Certified correlations of the spin-½ Heisenberg diamond chain

Each cell n ∈ ℤ has spins aₙ, bₙ and cₙ of length ½ (ħ = 1), and

H = Σₙ [−aₙ·bₙ − aₙ·cₙ − bₙ·aₙ₊₁ − cₙ·aₙ₊₁ + 2 bₙ·cₙ].

Bound the mean of O = aₙ·bₙ, averaged over n, in every ground state, and then other correlations.

Bounds, including those on probabilities, are rounded outwards (lower ones down, upper ones up). Widths and probabilities come from the printed bounds.

The spectrum of O runs from −0.75 to 0.25. A matrix-product state of bond dimension χ = 2 has energy at most U = −1.499999 per cell. A ground state of H is a trial state for H + tΣₙO, so if that operator's energy is at least L(t), then t⟨O⟩ ≥ L(t) − U.

For t = 0.25, that operator is the sum of the translates of

K = −0.75 a₁·b₁ − a₁·c₁ − b₁·a₂ − c₁·a₂ + 2 b₁·c₁.

For total spin 1, with a₁ + b₁ and a₁ + b₁ + c₁ of lengths (0, ½), (1, ½) or (1, 3/2), the matrix is [[5/16, 2√3/3, −√6/6], [2√3/3, −37/48, −√2/6], [−√6/6, −√2/6, 43/48]]. The sectors of K begin at (7 − 2√241)/16 ≈ −1.503 for total spin 0, −1.505 for 1 and −0.4375 for 2. So ⟨O⟩ ≥ (−1.505 + 1.499999)/0.25 ≥ −0.021.

For t = −0.25, take

K = −1.25 a₁·b₁ − a₁·c₁ − b₁·a₂ − c₁·a₂ + 2 b₁·c₁.

For total spin 1, with a₁ + b₁ and a₁ + b₁ + c₁ of lengths (0, ½), (1, ½) or (1, 3/2), the matrix is [[11/16, 2√3/3, −√6/6], [2√3/3, −43/48, −√2/6], [−√6/6, −√2/6, 37/48]]. The sectors of K begin at (9 − 2√273)/16 ≈ −1.503 for total spin 0, −1.5043 for 1 and −0.5625 for 2. So ⟨O⟩ ≤ (−1.505 + 1.499999)/(−0.25) ≤ 0.021.

Averaged over translations, any state's density matrix on the consecutive sites a₁, b₁, c₁, a₂, b₂, c₂, a₃, b₃, c₃, a₄, b₄ (written a₁…b₄) has equal marginals on its first and last eight spins. Minimizing the energy over all such matrices, at round values of t picked with hindsight from the optimization below, gives:

t | L(t) | ⟨O⟩
−0.01 | −1.500008 | ≤ 0.0009
−0.005 | −1.500002 | ≤ 0.0006
−0.002 | −1.5000003 | ≤ 0.0007
0.002 | −1.5000003 | ≥ −0.0007
0.005 | −1.500002 | ≥ −0.0006
0.01 | −1.500008 | ≥ −0.0009

With t optimized for each side (in places only coarsely), and shown rounded, the interval is as follows. Each row rests on separate certificates, which are not printed. Widths are fractions of the operator's spectral range.

best cluster tried of each length, by L(0) | L(0) | best t found (lower, upper) | ⟨O⟩ | width | time
a₁…a₂ | −1.500001 | 0.0035, −0.0035 | −0.0006 to 0.0006 | 0.12% | 0.3 s
a₁…b₂ | −1.500001 | 0.0037, −0.0037 | −0.0006 to 0.0006 | 0.12% | 0.1 s
a₁…c₂ | −1.500001 | 0.0037, −0.0037 | −0.0006 to 0.0006 | 0.12% | 0.5 s
a₁…a₃ | −1.500001 | 0.0036, −0.0037 | −0.0006 to 0.0006 | 0.12% | 0.2 s
a₁…b₃ | −1.500001 | 0.0036, −0.0037 | −0.0006 to 0.0006 | 0.12% | 0.4 s
a₁…c₃ | −1.500001 | 0.0036, −0.0037 | −0.0006 to 0.0006 | 0.12% | 0.8 s
a₁…a₄ | −1.500001 | 0.0036, −0.0037 | −0.0006 to 0.0006 | 0.12% | 3 s
a₁…b₄ | −1.500001 | 0.0036, −0.0037 | −0.0006 to 0.0006 | 0.12% | 15 s

Without any U, a₁…b₄ allows −0.75 to 0.25; with U = −0.74999 (χ = 1), −0.524 to 0.25.

The same method bounds other means. The last two columns, from the density matrix that gives L(0) and from the trial state, are uncertified.

operator | spectral range | proved on a₁…b₄ | width | at L(0) | trial state
aₙ·bₙ | 1 | −0.0006 to 0.0006 | 0.12% | 0.0000 | 0.0000
bₙ·cₙ | 1 | −0.75 to −0.74999 | 0.0010% | −0.75000 | −0.75000
aₙ·aₙ₊₁ | 1 | −0.501 to 0.25 | 75% | −0.092 | 0.250

These averages over n have consequences. The spins bₙ and cₙ are entangled for at least some n, as −0.74999 < −0.25, the limit for separable states, and form a singlet with mean probability 99.9 to 100.0%. The signs of ⟨aₙ·bₙ⟩ and ⟨aₙ·aₙ₊₁⟩ stay open.